Proving the ground-state spin of a dimer of σ-bonded four-orbital ions with 13 electrons as Hund's coupling varies

The cluster has eight orbitals and 13 electrons, with model parameters in eV:
- ions A and B: orbitals σ, a, b and c at ε = 0; U = 4, J = 0.8
Each atom has Σ εᵢnᵢ + U Σ nᵢ↑nᵢ↓, plus Kanamori's (U − 5J/2)nᵢnⱼ − 2J Sᵢ·Sⱼ + J(c†ᵢ↑c†ᵢ↓cⱼ↓cⱼ↑ + h.c.) for each pair of its orbitals. The hopping −t Σσ (c†ᵢσ cⱼσ + h.c.) has t = 0.8 for A(σ)–B(σ).

Let H(λ) be this Hamiltonian with J multiplied by λ. E(S) is the finite model's lowest energy with 13 electrons and total spin S. Which spin is lowest at each point of 0.2 ≤ λ ≤ 0.8?

Lower bounds are rounded down, intervals where the spin is proved are rounded inwards, and those that contain a crossing outwards. Percentages come from the printed intervals.

Values on a grid prove nothing in between, but each E is a minimum of functions linear in λ, and so is concave. It therefore lies above the chord through any two lower bounds, between their points, and below the straight line ⟨H(λ)⟩ of any one trial state, whose slope is that state's energy of the J terms per unit λ. The lower bounds below come from verified Cholesky factorizations (the numbers of multiplets are 168 for S = 1/2 and 56 for S = 3/2; 0.08 s in all), and the lines from the lowest state at each point, rounded upwards.

λ | E(1/2) ≥ | line above E(1/2) | E(3/2) ≥ | line above E(3/2)
0.2 | 130.5358 | 142.8325 − 61.4829λ | 130.7199 | 143.2001 − 62.3999λ
0.442 | 115.6199 | 142.922 − 61.7692λ | 115.6191 | 143.2001 − 62.3999λ
0.45 | 115.1257 | 142.9254 − 61.7769λ | 115.1199 | 143.2001 − 62.3999λ
0.8 | 93.4541 | 143.0846 − 62.0379λ | 93.2799 | 143.2001 − 62.3999λ

The points were chosen one at a time, each near the middle of a long stretch that was still open. Using every interval's chords and the lines from its two ends, they decide this much:

point added | proved | share of the range left open
0.2 and 0.8 | S = 1/2 on (0.2, 0.4); S = 3/2 on (0.509, 0.8) | 18%
0.45 | S = 1/2 on (0.2, 0.4405); S = 3/2 on (0.4427, 0.8) | 0.37%
0.442 | S = 1/2 on (0.2, 0.4405); S = 3/2 on (0.4413, 0.8) | 0.13%

The doublet and the quartet cross somewhere in 0.4405 ≤ λ ≤ 0.4413. At λ = 0.442 their lines' slopes are −61.7692 and −62.3999, so raising λ favours the quartet.